Ground-state conditions that use the Hamiltonian: 8 electrons in 6 orbitals of the molecule O=C1OCO1 with its O1–C2 bond stretched to 1.75 Å

The molecule C₂H₂O₃ (SMILES O=C1OCO1, with its heavy atoms numbered from the left), with its O1–C2 bond stretched from 1.17 to 1.75 Å. Its heavy atoms lie in the yz plane. We keep 8 electrons in 6 localized RHF/6-31G orbitals, and freeze the other 30. Filled in the mean field: 1 = s(O1), 2 = σ(O1–C2), 3 = px(O1), 4 = py(O1). Empty: 5 = σ*(O1–C2), 6 = px(C2).

H = Σ h_pq E_pq + ½ Σ (pq|rs)(E_pq E_rs − δ_qr E_ps), where E_pq = a_p†a_q + b_p†b_q, and a and b annihilate up and down electrons. Our bounds are for this finite model, defined by these rounded integrals, with h_pq = h_qp, (pq|rs) = (qp|rs) = (rs|pq) and all others zero. All energies are in millihartree.
h11 = −5400, h22 = −3899, h33 = −4643, h44 = −4709, h55 = −4382, h66 = −2525, h12 = −296, h15 = −138, h25 = −775, h36 = 477
(11|11) = 804, (11|22) = 439, (11|33) = 727, (11|44) = 744, (11|55) = 679, (11|66) = 287, (22|22) = 634, (22|33) = 440, (22|44) = 438, (22|55) = 540, (22|66) = 485, (33|33) = 722, (33|44) = 667, (33|55) = 625, (33|66) = 303, (44|44) = 755, (44|55) = 635, (44|66) = 289, (55|55) = 691, (55|66) = 376, (66|66) = 536
(12|12) = 32, (13|13) = 143, (14|14) = 148, (15|15) = 117, (16|16) = 10, (23|23) = 19, (24|24) = 16, (25|25) = 147, (26|26) = 56, (34|34) = 36, (35|35) = 31, (36|36) = 39, (45|45) = 32, (46|46) = 2, (56|56) = 21
(11|12) = 5, (11|15) = −26, (11|25) = 176, (11|36) = −114, (22|12) = 27, (22|15) = 73, (22|25) = −71, (22|36) = 13, (33|12) = 23, (33|15) = 15, (33|25) = 142, (33|36) = −107, (44|12) = 23, (44|15) = 14, (44|25) = 151, (44|36) = −97, (55|12) = 27, (55|15) = 41, (55|25) = 105, (55|36) = −66, (66|12) = 2, (66|15) = 43, (66|25) = −105, (66|36) = 48
(12|15) = 57, (12|25) = 15, (12|36) = −3, (13|16) = −36, (13|23) = 18, (13|26) = 8, (13|35) = 13, (13|56) = −6, (14|24) = 17, (14|45) = 14, (15|25) = −9, (15|36) = 10, (16|23) = −5, (16|26) = −8, (16|35) = −2, (16|56) = 5, (23|26) = 18, (23|35) = 16, (23|56) = −15, (24|45) = 18, (25|36) = −61, (26|35) = −8, (26|56) = −32, (34|46) = −8, (35|56) = −5

We want to raise a lower bound on the energy E of the lowest singlet by using that it is an eigenstate, and not just any state. The variational 2-RDM (two-electron reduced density matrix) lower bound, or bootstrap, is a semidefinite program. Its unknowns are the one- and two-body moments (expectation values), and it minimizes ⟨H⟩ under conditions that the true state meets. The moments that it finds, the minimizer, need not be those of any state. They can be taken real, and averaged over spin rotations and the changes of orbitals' signs that leave H unchanged. They obey the sum rules ⟨N⟩ = 8, ⟨E_pq N⟩ = 8⟨E_pq⟩ and ⟨S²⟩ = 0, with ⟨b_p†a_q S₊⟩ = 0 since S₊ = Σ a_p†b_p annihilates a singlet. The usual conditions are ⟨O†O⟩ ≥ 0 for every O that removes two electrons (the P condition), adds two (Q) or moves one (G), and each splits into a singlet and a triplet block by the spin of O. We first tried the removal, attachment and spin-flip conditions below on top of P, Q and G, with thresholds just under the exact ones, but together they closed under 1% of the gap. So, to give them more to do, we start with P and G alone. At each step we try further conditions, going on to larger ones, up to a limit, if none gains much. We shortlist them by their results, and from that list keep the cheapest that gains at least nine tenths as much as the best.

For orbital 1, say, α1 = a1†a1, β1 = b1†b1, α1′ = 1 − α1, n1 = E11, m1 = 2 − n1, S1 is its spin, and z1, s1 and d1 project on zero, single and double occupation. A configuration lists the number of electrons in each orbital. The upper bound comes from a trial state, here the lowest singlet eigenvector, at −21421.504. Its main configurations, with their weights rounded down, are 222200 80.5%, 221201 8.4%, 211211 6.9%, 202220 1.0%, 212210 0.93%, 220202 0.53%. Numbers are computed in floating point unless they are called proved. Proved bounds are rounded outwards. Unproved energies and gains can be off by 1 in their last digit, as we round them so that they add up. Working uses the printed numbers, an expectation value given without working uses the unrounded moments, and a 0 may be a small number rounded.

If O takes the state into sectors whose energies are all at least E + Δ, then ⟨O†[H, O]⟩ ≥ Δ⟨O†O⟩. With O a combination of single annihilators (removal) or creators (attachment), this is a matrix condition on the two-body moments, as in the extended Koopmans theorem. For spin flips, O is a combination of the a_p†b_q, and we add the same inequality for O†, which cancels the three-body terms.

We need proved thresholds Δ. The trial state proves E ≤ −21421.503, and P, Q and G prove these bounds on the neighbouring sectors, all rounded outwards.
Removing an electron gives a doublet, at least −21025.929. So removal energies are at least −21025.929 − (−21421.503) ≥ 395.
Adding an electron gives a doublet, at least −21339.636. So attachment energies are at least −21339.636 − (−21421.503) ≥ 81.
Flipping a spin gives a triplet, at least −21358.333. So spin-flip energies are at least −21358.333 − (−21421.503) ≥ 63.

Step 1. P and G give −21461.779, which leaves a gap of 40.275. We show a few of the moments, rounded, in units of 10⁻³. We mostly pick ones that differ a lot from the trial state's, or that a test below depends on.
moment | meaning | trial state | minimizer
m4 | holes in py(O1) | 3 | 108
z3 | px(O1) empty | 9 | 4
S3·S4 | spin correlation of px(O1) and py(O1) | 0 | −24
S4·S6 | spin correlation of py(O1) and px(C2) | 0 | −67
E52 | an electron from σ(O1–C2) to σ*(O1–C2) | 199 | 226
E43² | a pair from px(O1) to py(O1) | 3 | −127
E51² | a pair from s(O1) to σ*(O1–C2) | −89 | −295
Against the trial state, the minimizer changes the terms of H that move no electrons by +63.86. Among the others, it saves most on moving a pair from s(O1) to σ*(O1–C2) (−24.11), then an electron from σ(O1–C2) to σ*(O1–C2) (−23.26), then a pair from σ(O1–C2) to σ*(O1–C2) (−17.79).
With K = n5 + n6 electrons excited, ⟨K(K − 1)⟩/⟨K⟩ would be 1 for double excitations alone. It is 0.73 in the trial state and 1.11 in the minimizer, whose excitations come in larger bunches.

The largest Δ at which each condition holds in the trial state is 429 for removal, 96 for attachment and 111 for spin flips, and in the minimizer 418, 125 and −8. That leaves out the eigenvectors of the right-hand side's matrix with eigenvalues under 0.0001.

At each step we search separately for broken removal, attachment and spin-flip inequalities, and reserve up to two numbered tests for them in this step, and up to one in each later step, even if other kinds of test promise more. To find the other numbered tests, we scan thousands of simple inequalities at the minimizer, and pick a few that it breaks, favouring short ones with a large estimated gain.

(1) This tests the energy of flipping a spin in py(O1), with O = a4†b4. We write out the commutator's largest terms, with the moments as plain numbers, and add the others last.
⟨[O†, [H, O]]⟩ = ⟨96 S3·S4 + (64/3) E64E43 + 24 E52m4 + (68/3) E21m4 − (136/3) E24E41 + (128/3) S2·S4 + (16/3) S4·S6 + …⟩ = 96(−0.0242) + (64/3)(0.0515) + 24(0.0202) + (68/3)(0.0204) − (136/3)(0.009) + (128/3)(0.0084) + (16/3)(−0.0665) + (−0.04) ≈ −0.72
⟨O†O + OO†⟩ = ⟨m4 − 2 z4⟩ = 0.1105
With Δ = 63, ⟨[O†, [H, O]]⟩ − Δ⟨O†O + OO†⟩ = −0.72 − 63(0.1105) ≈ −7.68, which is impossible. The trial state gives 0.

(2) An orbital that is empty or doubly occupied acts as a spin ½ (Anderson's pseudospin), which adding a pair flips. W = ¼[(n3 − 1)(n4 − 1) − (E34² + E43²)] is a product of the pseudospins of px(O1) and py(O1). It is ¼ or −¾ if neither is singly occupied, and otherwise 0. So W ≤ ¼(1 − s3).
⟨¼(1 − s3) − W⟩ = ⟨¼ m4 + ½ z3 − ¼ m3m4 + ½ E43²⟩ = ¼(108) + ½(4) − ¼(−7) + ½(−127) ≈ −33, which is impossible. The trial state gives 6.7. Mixing in 33/39.7 ≈ 83% of the trial state would repair it, so alone it can close at most that much of the gap.

Erdahl's T1 condition is ⟨O†O + OO†⟩ ≥ 0 for any sum O of products of three annihilators. The three-body terms cancel. T2 is like T1, but for products of a creator followed by two annihilators. Three sets in braces give the orbitals for each of O's three factors. Doublet or quartet limits O to that spin.
A condition's cost is its number of Lagrange multipliers: one for an equation or inequality, and r(r + 1)/2 for each spin block with r rows, which makes 2034 for P, Q and G. Its least eigenvalue is that of its matrix at the current minimizer, in the moments' units, with a row for each distinct product of operators. Its gain is the rise in the bound when we add it and solve again.
To search for good orbitals for a type of condition, we estimate the gains of many choices, solve with up to three of the most promising, and list the best. Other candidates may just take the orbitals of a numbered test. In all we solve with 13 conditions, and list 9.
condition | cost | least eigenvalue | gain
(1) alone | 1 | – | 1.173
(2) alone | 1 | – | 1.823
attachment energies ≥ 81 | 21 | – | 0.000
removal energies ≥ 395 | 21 | – | 0.000
quartet T2 on {1,5}†{1,5,6}{2,5,6} | 78 | −26 | 6.585
triplet Q | 120 | −15 | 8.520
T1 on {6}{3,5,6}{2,3,4,5} | 151 | −22 | 4.116
singlet Q | 231 | −142 | 31.126
spin-flip energies ≥ 63 | 666 | – | 5.037
We keep singlet Q, and the gap falls to 9.149.

Step 2. The unit is now 10⁻⁴.
moment | meaning | trial state | minimizer
m4 | holes in py(O1) | 30 | 201
n5 | electrons in σ*(O1–C2) | 1209 | 1419
z2 | σ(O1–C2) empty | 146 | 233
S2·S6 | spin correlation of σ(O1–C2) and px(C2) | 156 | 209
E52² | a pair from σ(O1–C2) to σ*(O1–C2) | −2079 | −2566
⟨K(K − 1)⟩/⟨K⟩ is 0.92, against 0.73 in the trial state.

(3) W = S2·S5 − S2·S6 vanishes unless σ(O1–C2) has an unpaired electron. If only orbital 5 has one too, W ≥ −¾, and if only 6 has, W ≥ −¼. If both have, W is 0 in the quartet and ±½√3 in the doublets. So, rounding down, W ≥ −⅞ s2.
⟨⅞ s2 + S2·S5 − S2·S6⟩ = ⅞(715) + (−551) − 209 ≈ −134, which is impossible. The trial state gives 43. So alone it can close at most 134/177 ≈ 76% of the gap.

(4) The spin of px(C2) can couple to σ(O1–C2) only while that holds one electron, and S2·S6 is −¾ in a singlet and ¼ in a triplet. So S2·S6 ≤ ¼ s2.
⟨¼ s2 − S2·S6⟩ = ¼(715) − 209 ≈ −30, which is impossible. The trial state gives 47.

We can ask that a few orbitals have a positive reduced density matrix, with only the electron numbers and spins that the other orbitals can complete. Its higher moments are new unknowns, shared with any other condition on those orbitals. The stability condition is ⟨[O†, [H, O]]⟩ ≥ 0 for every combination O of the E_pq, which keeps N and S and so can't lower the energy. A density matrix has a row for each allowed state. Higher moments are chosen to make the least eigenvalue as large as possible, even where kept conditions share them.
We solve with 12 conditions, and list 10.
condition | cost | least eigenvalue | gain
(3) alone | 1 | – | 0.757
T1 on {2}{6}{1,5} | 13 | −95 | 1.214
density matrix of {2,6} | 15 | −15 | 0.106
removal energies ≥ 395 | 21 | – | 0.000
attachment energies ≥ 81 | 21 | – | 0.000
density matrix of {2,5,6} | 91 | −15 | 3.464
triplet Q | 120 | −63 | 1.259
quartet T2 on {2,3,5}†{2,3}{3,5,6} | 120 | −100 | 3.586
stability condition | 666 | – | 0.000
spin-flip energies ≥ 63 | 666 | – | 0.507
We keep the density matrix of {2,5,6}, and the gap falls to 5.685.

Step 3.
moment | meaning | trial state | minimizer
n6 | electrons in px(C2) | 1776 | 1965
m3n6 | holes in px(O1) times electrons in px(C2) | 1861 | 2115
S3·S6 | spin correlation of px(O1) and px(C2) | −1101 | −1213
E52 | an electron from σ(O1–C2) to σ*(O1–C2) | 1992 | 2080
E52E63 | electrons from σ(O1–C2) to σ*(O1–C2) and from px(O1) to px(C2) | 4325 | 4778

(5) An odd number of electrons in σ(O1–C2), px(O1), py(O1) and px(C2) leaves a net spin. With Y = m2 + m3 + m4 − n6 − 1 and T = S2 + S3 + S4 + S6, Y + 2Tz is odd, so its square is at least 1, and averaging over rotations gives 3Y² + 4T² ≥ 3.
⟨Y²⟩ = ⟨1 − m2 − m3 − m4 + 3 n6 + 2 z2 + 2 z3 + 2 z4 + 2 d6 + 2 m2m3 + 2 m2m4 − 2 m2n6 + 2 m3m4 − 2 m3n6 − 2 m4n6⟩ = 10000 − 1221 − 1894 − 67 + 3(1965) + 2(176) + 2(101) + 2(29) + 2(131) + 2(881) + 2(19) − 2(1011) + 2(−2) − 2(2115) − 2(1) = 9129
⟨T²⟩ = ⟨¾ s2 + ¾ s3 + ¾ s4 + ¾ s6 + 2 S2·S3 + 2 S2·S4 + 2 S2·S6 + 2 S3·S4 + 2 S3·S6 + 2 S4·S6⟩ = ¾(870) + ¾(1693) + ¾(9) + ¾(1703) + 2(−227) + 2(2) + 2(143) + 2(−1) + 2(−1213) + 2(0) ≈ 614
⟨3Y² + 4T² − 3⟩ = 3(9129) + 4(614) − 30000 = −157, which is impossible. The trial state gives 54. So alone it can close at most 157/211 ≈ 74% of the gap.

T2′ extends T2 by letting each of its two squares add its own single annihilators, on any of the same orbitals, to O. Braces limit O to some orbitals.
We solve with 18 conditions, and list 11.
condition | cost | least eigenvalue | gain
(5) alone | 1 | – | 0.057
removal energies ≥ 395 | 21 | – | 0.000
attachment energies ≥ 81 | 21 | – | 0.000
quartet T2 on {2,5,6}†{2,6}{3,6} | 45 | −31 | 0.499
density matrix of {2,3,6} | 91 | −6.4 | 0.916
quartet T2 on {2,3,5}†{2,3}{3,5,6} | 120 | −60 | 1.050
triplet Q | 120 | −23 | 0.481
T1 on {2,6}{3,6}{2,3,5} | 130 | −73 | 1.141
T1 on {2,3,5,6} | 220 | −85 | 1.379
T2′ on {2,3,5,6}†{3}{2,6} | 336 | −27 | 0.344
spin-flip energies ≥ 63 | 666 | – | 0.055
We keep T1 on {2,3,5,6}, and the gap falls to 4.306.

Step 4.
moment | meaning | trial state | minimizer
n6 | electrons in px(C2) | 1776 | 1913
m2n5 | holes in σ(O1–C2) times electrons in σ*(O1–C2) | 1316 | 1444
m2n6 | holes in σ(O1–C2) times electrons in px(C2) | 866 | 962
S3·S6 | spin correlation of px(O1) and px(C2) | −1101 | −1185
E52 | an electron from σ(O1–C2) to σ*(O1–C2) | 1992 | 2069
Against the trial state, the minimizer changes the terms of H that move no electrons by +11.38. Among the others, it saves most on moving an electron from σ(O1–C2) to σ*(O1–C2) (−6.58), then two electrons from σ(O1–C2) and px(O1) to σ*(O1–C2) and px(C2) (−3.85), then a pair from σ(O1–C2) to σ*(O1–C2) (−2.01).

(6) This tests the amplitude for moving an electron from s(O1) to σ(O1–C2) with the T1 operators u = a2a5a6 and v = a1a5a6, writing (u,v) for ⟨u†v + vu†⟩.
(u,u) = ⟨α2α5α6 + α2′α5′α6′⟩ = ⟨½ m2 − ¼ m2n5 − ¼ m2n6 + ¼ n5n6 + ⅓ S2·S5 + ⅓ S2·S6 + ⅓ S5·S6⟩ = ½(1200) − ¼(1444) − ¼(962) + ¼(877) + ⅓(−567) + ⅓(153) + ⅓(−230) ≈ 3.1
(v,v) = ⟨α1α5α6 + α1′α5′α6′⟩ = ⟨½ m1 − ¼ m1n5 − ¼ m1n6 + ¼ n5n6 + ⅓ S1·S5 + ⅓ S1·S6 + ⅓ S5·S6⟩ = ½(112) − ¼(194) − ¼(76) + ¼(877) + ⅓(−35) + ⅓(1) + ⅓(−230) ≈ 120
(u,v) = ⟨−a2†a1 + a2†a1α5 + a2†a1α6⟩ = ⟨−½ E21 + ⅙ E21n5 + ⅙ E21n6 − ⅙ E51E25 − ⅙ E61E26⟩ = −½(270) + ⅙(316) + ⅙(222) − ⅙(−411) − ⅙(−73) ≈ 35
For O = 4u − v, (O,O) = 16(3.1) + 120 − 8(35) ≈ −110, which is impossible. The trial state gives 9.3.

(7) An odd number of electrons in s(O1), σ(O1–C2), σ*(O1–C2) and px(C2) leaves a net spin. With Y = m1 + m2 − n5 − n6 + 1 and T = S1 + S2 + S5 + S6, Y + 2Tz is odd, so 3Y² + 4T² ≥ 3.
⟨Y²⟩ = ⟨1 + 3 m1 + 3 m2 − n5 − n6 + 2 z1 + 2 z2 + 2 d5 + 2 d6 + 2 m1m2 − 2 m1n5 − 2 m1n6 − 2 m2n5 − 2 m2n6 + 2 n5n6⟩ = 10000 + 3(112) + 3(1200) − 1309 − 1913 + 2(30) + 2(167) + 2(207) + 2(116) + 2(49) − 2(194) − 2(76) − 2(1444) − 2(962) + 2(877) = 8254
⟨T²⟩ = ⟨¾ s1 + ¾ s2 + ¾ s5 + ¾ s6 + 2 S1·S2 + 2 S1·S5 + 2 S1·S6 + 2 S2·S5 + 2 S2·S6 + 2 S5·S6⟩ = ¾(52) + ¾(867) + ¾(894) + ¾(1681) + 2(−6) + 2(−35) + 2(1) + 2(−567) + 2(153) + 2(−230) = 1252.5
⟨3Y² + 4T² − 3⟩ = 3(8254) + 4(1252.5) − 30000 = −228, which is impossible. The trial state gives 0.5.

We solve with 26 conditions, and list 12. From a long list like this one we also drop some at random, but never the best of all.
condition | cost | least eigenvalue | gain
(7) alone | 1 | – | 0.088
(6) alone | 1 | – | 0.064
removal energies ≥ 395 | 21 | – | 0.000
attachment energies ≥ 81 | 21 | – | 0.000
triplet Q | 120 | −18 | 0.366
density matrices of {1,2,3}, {1,2,4}, {1,2,5} and {1,2,6} | 364 | −1.5 | 0.659
spin-flip energies ≥ 63 | 666 | – | 0.042
quartet T2 on {1,2,5,6}†{1,3,5,6}{2,3,5,6} | 820 | −26 | 0.939
T2 on {1,2,3,5,6}†{5,6}{1,2,3} | 2295 | −19 | 0.430
all of T1 | 2695 | −24 | 0.870
quartet T2 on {1,2,3,5,6}†{1,3,4,5,6}{2,3,4,5,6} | 2850 | −31 | 1.395
T2′ on {1,2,5,6} | 2928 | −25 | 0.448
We keep quartet T2 on {1,2,3,5,6}†{1,3,4,5,6}{2,3,4,5,6}, and the gap falls to 2.911.

Step 5. The unit is now 10⁻⁵.
moment | meaning | trial state | minimizer
n5 | electrons in σ*(O1–C2) | 12088 | 13150
m3m4 | holes in px(O1) times holes in py(O1) | 1 | −97
S3·S4 | spin correlation of px(O1) and py(O1) | 0 | −24
S3·S6 | spin correlation of px(O1) and px(C2) | −11007 | −11832
E52 | an electron from σ(O1–C2) to σ*(O1–C2) | 19921 | 20681

(8) This tests a diagonal element of Q on px(O1) and py(O1), with u = a3†b4†.
⟨u†u⟩ = ⟨α3′β4′⟩ = ⟨¼ m3m4 − ⅓ S3·S4⟩ = ¼(−97) − ⅓(−24) = −16.25, which is impossible. The trial state gives 0.2.

condition | cost | least eigenvalue | gain
(8) for every choice of orbitals | 15 | – | 0.025
density matrix of {3,4} | 15 | −8.1 | 0.026
removal energies ≥ 395 | 21 | – | 0.000
attachment energies ≥ 81 | 21 | – | 0.000
triplet Q | 120 | −33 | 0.044
spin-flip energies ≥ 63 | 666 | – | 0.038
quartet T2 on {1,2,5,6}†{1,3,5,6}{2,3,5,6} | 820 | 0.36 | 0.000
all of T1 | 2695 | −36 | 0.044
T2′ on {1,2,3,5,6} | 10455 | −394 | 1.988
T2 on {1,2,3,4,5,6}†{2,3,5}{1,2,4,5,6} | 14874 | −191 | 1.177
The last addition has cut the gain of triplet Q from 0.366 to 0.044. We keep T2′ on {1,2,3,5,6}, and the gap falls to 0.923.

How much does the threshold matter? The least spin-flip energy, from the sectors' lowest eigenvalues, is 110.3. We impose the spin-flip condition with several thresholds, valid or not.
Δ | bound at the start | with our other additions
13 | −21461.498 | −21422.406
63 | −21456.742 | −21422.398
115 | −21449.843 | −21422.269
130 | −21445.201 | −21420.239
210 | over 100 above the trial state | over 100 above the trial state
From Δ = 130 on, a result lies above the trial state's −21421.504. So a threshold that is only guessed can give a false bound.

Our five additions cost 13847. Leaving out each addition in turn would lose 5.497, 0.000, 0.001, 0.000 and 1.988. So quartet T2 on {1,2,3,5,6}†{1,3,4,5,6}{2,3,4,5,6}, for one, could now be dropped. For comparison, P, Q and G leave 7.890 alone, or 0.785 with all of T2′.

For the conditions that we kept, the Lagrange multipliers write H as a constant plus terms with nonnegative expectation values (a sum-of-squares certificate, too long to print). Rounding them and the trial state, checking in exact arithmetic and rounding the result outwards proves −21422.428 ≤ E ≤ −21421.503.
Evaluating the certificate in the trial state shows where the remaining gap is, rounded so as to add up: 0.040 in P, 0.035 in G, 0.034 in singlet Q, 0.001 in T1 on {2,3,5,6}, 0.013 in quartet T2 on {1,2,3,5,6}†{1,3,4,5,6}{2,3,4,5,6} and 0.800 in T2′ on {1,2,3,5,6}. The other condition has under 0.001.